Bound states of a network with four attractive vertices and four leads

The wires are AB, BE, EG, IJ, IK of length 1; EF of length 2; AD, BC, FH, GI, HJ of length 3. Half-infinite leads start at B and I (three of them). A continuous ψ has the energy ∫ψ′² + Σαψ(vertex)², with α = −1 at J; α = −1/2 at D, G and H; α = 0 at B, I and K; α = 1 at A and F; α = 2 at C and E. Count the levels λ = −κ² below the continuum, and bound them.

Bounds on λ and κ are rounded outwards (lower ones down, upper ones up), and for the supersolution κ coth κℓ is rounded down and κ/sinh κℓ up. Percentages and factors come from the printed bounds, and are rounded up.

For given vertex values, named after the vertices, the least energy is approached with ψ linear on the wires and nearly constant on the leads:

7A²/3 + 7B²/3 + 7C²/3 − D²/6 + 9E²/2 + 11F²/6 + 5G²/6 + H²/6 + 7I²/3 + J²/3 + K² − 2AB − 2AD/3 − 2BC/3 − 2BE − EF − 2EG − 2FH/3 − 2GI/3 − 2HJ/3 − 2IJ − 2IK
= (7/3)(C − B/7)² − (1/6)(D + 2A)² + 3(A − B/3)² + (41/21)(B − 21E/41)² + (K − I)² + (327/82)(E − 41F/327 − 82G/327)² + (193/109)(F − 41G/579 − 109H/579)² + (1993/3474)(G − 82H/1993 − 1158I/1993)² + (1231/11958)(H − 164I/1231 − 3986J/1231)² + (4202/3693)(I − 3857J/4202)² − (7163/4202)J².

With two negative squares, there are exactly two negative levels.

Cutting every wire at its midpoint lowers all levels, and forcing ψ = 0 at a vertex's neighbours raises the lowest. Either way, each attractive vertex is left at the centre of a star, whose κ solves one equation.

vertex | cut star | pinned star
D | κ[tanh(3κ/2)] = 1/2, κ ≤ 0.661 | κ[coth(3κ)] = 1/2, κ ≥ 0.429
G | κ[tanh(κ/2) + tanh(3κ/2)] = 1/2, κ ≤ 0.538 | unbound: Σ1/ℓ = 4/3 ≥ 1/2
H | κ[2 tanh(3κ/2)] = 1/2, κ ≤ 0.436 | unbound: Σ1/ℓ = 2/3 ≥ 1/2
J | κ[tanh(κ/2) + tanh(3κ/2)] = 1, κ ≤ 0.816 | unbound: Σ1/ℓ = 4/3 ≥ 1

So −0.666 ≤ λ₁ ≤ −0.184.

For given vertex values, the least energy plus κ²∫ψ² is a quadratic form. Its matrix Q has the diagonal α + κ×(leads) + Σκ coth κℓ and the off-diagonals −κ/sinh κℓ. At κ = 0.47, (κ coth κℓ, κ/sinh κℓ) is (1.072, 0.965) for ℓ = 1; (0.639, 0.434) for ℓ = 2; (0.529, 0.245) for ℓ = 3. Rounded down and applied to (6, 3, 1, 51, 2, 1, 3, 3, 2, 5, 2), Q gives

A: 2.601×6 − 0.965×3 − 0.245×51 = 0.216
B: 3.143×3 − 0.965×(6 + 2) − 0.245×1 = 1.464
C: 2.529×1 − 0.245×3 = 1.794
D: 0.029×51 − 0.245×6 = 0.009
E: 4.783×2 − 0.965×(3 + 3) − 0.434×1 = 3.342
F: 2.168×1 − 0.434×2 − 0.245×3 = 0.565
G: 1.101×3 − 0.965×2 − 0.245×2 = 0.883
H: 0.558×3 − 0.245×(1 + 5) = 0.204
I: 4.083×2 − 0.245×3 − 0.965×(5 + 2) = 0.676
J: 0.601×5 − 0.245×3 − 0.965×2 = 0.34
K: 1.072×2 − 0.965×2 = 0.214

Such a positive vector with no negative row (a supersolution) makes Q positive semidefinite, so λ₁ ≥ −0.2209. In general Q has one negative pivot for each level below −κ². Take the pivots from A to K.

At κ = 0.466 they are 2.60, 2.78, 2.50, 0.00044, 2.10, 2.07, 0.636, 0.523, 3.97, 0.247, 0.613, and at 0.465 the negative one is D's −0.00039, so −0.21716 ≤ λ₁ ≤ −0.21622.
At κ = 0.39 they are 2.52, 2.59, 2.45, −0.059, 4.35, 2.02, 0.800, 0.411, 3.65, 0.087, 0.0047, and at 0.389 the negative ones are D's −0.060 and K's −0.020, so −0.15210 ≤ λ₂ ≤ −0.15132.

Against those upper bounds, κ² of the deepest cut stars overstates the binding energies by at most a factor of 3.1 and a factor of 2.9, and the supersolution, with κ set just above the numerical ground state's, overstates the first by at most 2.2%.